Is there a gap in a four-state chain with the moves 02 ↔ 11 ↔ 20, 12 ↔ 30 and 13 ↔ 22?

Each site of an infinite chain has the states |0⟩, |1⟩, |2⟩, |3⟩, and H = Σhᵢ, where hᵢ acts on 2 consecutive sites as 3P₁ + P₂ + 3P₃ + (1/2)P₄, with orthogonal projectors on
P₁: |02⟩ − |11⟩ + |20⟩
P₂: 2|12⟩ + |30⟩
P₃: 2|13⟩ − 3|22⟩
P₄: |10⟩
Bound Δ, the infimum of the positive spectrum over all finite defects and domain walls between zero-energy states.

Lower bounds on the levels εₘ are rounded down.

The moves conserve the count N(1) + 2N(2) + 3N(3). Up to period 3, the repeating patterns on which no term acts are 0, 3, 23 and 233.

On 3 sites, h₁+h₂ splits the strings on which it acts into connected classes. Those with the lowest nonzero levels are:
002 011 020 110 200: [[2,−2,2,0,0], [−2,2,−2,0,0], [2,−2,4,−2,2], [0,0,−2,3,−2], [0,0,2,−2,2]]/2, characteristic polynomial x²(2x³ − 13x² + 21x − 5), eigenvalues 0 (×2), 0.287, 2.14, 4.07
013 022 112 130 202 211 220: [[60,−90,0,0,0,0,0], [−90,200,−65,0,65,0,0], [0,−65,117,26,−65,0,0], [0,0,26,73,0,0,−90], [0,65,−65,0,130,−65,65], [0,0,0,0,−65,65,−65], [0,0,0,−90,65,−65,200]]/65, characteristic polynomial x²(845x⁵ − 10985x⁴ + 50583x³ − 98917x² + 76509x − 13275), eigenvalues 0 (×2), 0.239, 1.59, 2.00, 4.03, …
021 102 111 120 201 300: [[10,0,−10,0,10,0], [0,15,−10,10,0,0], [−10,−10,20,−10,−10,0], [0,10,−10,18,0,4], [10,0,−10,0,10,0], [0,0,0,4,0,2]]/10, characteristic polynomial x²(10x⁴ − 75x³ + 162x² − 102x + 13), eigenvalues 0 (×2), 0.170, 0.777, 2.34, 4.21
023 113 122 203 302 311 320: [[65,−65,0,65,0,0,0], [−65,125,−90,−65,0,0,0], [0,−90,187,0,26,0,0], [65,−65,0,65,0,0,0], [0,0,26,0,78,−65,65], [0,0,0,0,−65,65,−65], [0,0,0,0,65,−65,65]]/65, characteristic polynomial x³(65x⁴ − 650x³ + 2159x² − 2544x + 498), eigenvalues 0 (×3), 0.242, 2.40, 3.09, 4.26

Lower bounds. Let εₘ be the least nonzero level of m consecutive terms with open ends. Terms more than 1 apart commute, so their products are ≥ 0, and ‖h‖ ≤ 3. Squaring the block and adding its translates, as Knabe did, then gives Δ ≥ (mεₘ − 3)/(m − 1), which no length below makes positive. A semidefinite program also looks for a γ for which H² − γH splits into positive m-term pieces and positive distant products, so Δ ≥ γ.
m | largest matrix | εₘ ≥ | in the class of | unknowns in the program | γ | seconds
2 | 7 | 0.1696 | 021 | 4 | fails (≈ −1.6) | 0.03
3 | 19 | 0.0240 | 0013 | 58 | fails (≈ −0.33) | 0.1
4 | 57 | 0.000456 | 00133 | – | not run | 0.1
5 | 159 | 0.00009 | 001313 | – | not run | 0.4

Upper bounds. H maps a finite defect in such patterns only to other shapes and positions of it, and any positive level among these is at least Δ (z is the Bloch phase per step, tried at ±1). A search of hundreds of defects for low levels gave these examples:
- …333 0 333… and …333 12 333… form a closed class, which stays in place. On it 5H = [[1,2], [2,4]]. Here there is 1 zero mode, and the next level is 1.
- …000 1 000… cannot move. On it H = 1/2.
- …000 2 000… and …000 11 000… form a closed class, which travels in steps of 1. On it 2H = [[4+2z+2z⁻¹,−2−2z⁻¹], [−2−2z,3]]. Its rank is 1 at z = −1, with null vector (1, 0), but 2 at z = 1. So a band rises continuously from zero, as about 0.33 times the squared change in wave number.

Hence Δ = 0, and no block of any length could give a positive bound.